Energy bounds for the spin-½ XXZ chain with correlated random bonds

An infinite chain has spins Sₙ of length ½ (ħ = 1). A bond of type A adds SˣₙSˣₙ₊₁ + SʸₙSʸₙ₊₁ + 0.5 SᶻₙSᶻₙ₊₁ to H, and one of type B adds −2 (SˣₙSˣₙ₊₁ + SʸₙSʸₙ₊₁) − SᶻₙSᶻₙ₊₁. The letters form a Markov chain: A follows A with probability 1/3, and follows B with probability 1/2. Bound the ground-state energy per site, e.

Bounds are rounded outwards (lower ones down, upper ones up). Gaps and percentages come from the printed numbers.

A and B have frequencies 3/7 and 4/7. Share each term equally among the windows of three spins that hold it. H is the sum of the windows' operators, so e is at least the mean of their lowest levels.

bonds | frequency | operator | lowest level
AA | 1/7 | 0.5 (Sˣ₁Sˣ₂ + Sʸ₁Sʸ₂) + 0.25 Sᶻ₁Sᶻ₂ + 0.5 (Sˣ₂Sˣ₃ + Sʸ₂Sʸ₃) + 0.25 Sᶻ₂Sᶻ₃ | −(1 + √33)/16 ≈ −0.4215
AB | 2/7 | 0.5 (Sˣ₁Sˣ₂ + Sʸ₁Sʸ₂) + 0.25 Sᶻ₁Sᶻ₂ − (Sˣ₂Sˣ₃ + Sʸ₂Sʸ₃) − 0.5 Sᶻ₂Sᶻ₃ | −0.5005
BA | 2/7 | −(Sˣ₁Sˣ₂ + Sʸ₁Sʸ₂) − 0.5 Sᶻ₁Sᶻ₂ + 0.5 (Sˣ₂Sˣ₃ + Sʸ₂Sʸ₃) + 0.25 Sᶻ₂Sᶻ₃ | −0.5005
BB | 2/7 | −(Sˣ₁Sˣ₂ + Sʸ₁Sʸ₂) − 0.5 Sᶻ₁Sᶻ₂ − (Sˣ₂Sˣ₃ + Sʸ₂Sʸ₃) − 0.5 Sᶻ₂Sᶻ₃ | (1 − √33)/8 ≈ −0.5931

So e ≥ −0.5157.

From above, cut the chain into blocks in symmetrized ground states, so that cut bonds average to zero. For example, open blocks have ground energies −0.625 for A, −0.750 for B, −1.356 for AAA, −1.492 for AAB, −1.500 for ABA, −1.656 for ABB, −1.639 for BAB and −1.820 for BBB. Cuts chosen from left to right, each after seeing the bonds of the longest allowed block and the next bond, give e ≤ −0.348 for blocks of up to 2 spins, −0.40499 for 4, −0.428 for 6, −0.439 for 8 and −0.446 for 10.

In the optimized lower bounds below, each window may pass to the next any operator on their common spins, which can beat the shares printed above. A gap is the distance to −0.446, as a fraction of |e| ≈ 0.446.

spins | words | equal shares | gap | optimized | gap | time
3 | 4 | −0.5157 | 16% | −0.5157 | 16% | 0.1 s
4 | 8 | −0.537 | 20% | −0.515 | 15% | 0.5 s
5 | 16 | −0.499 | 12% | −0.489 | 9.6% | 2 s
6 | 32 | −0.508 | 14% | −0.489 | 9.6% | 10 s

Hence −0.489 ≤ e ≤ −0.446. The lower bound comes from the optimized windows of five spins in this table, by a separate certificate that is not printed. As an uncertified estimate, a matrix-product state on a typical sample of 1500 bonds has −0.469 per site, which suggests that roughly 53% of this gap is the upper bound's.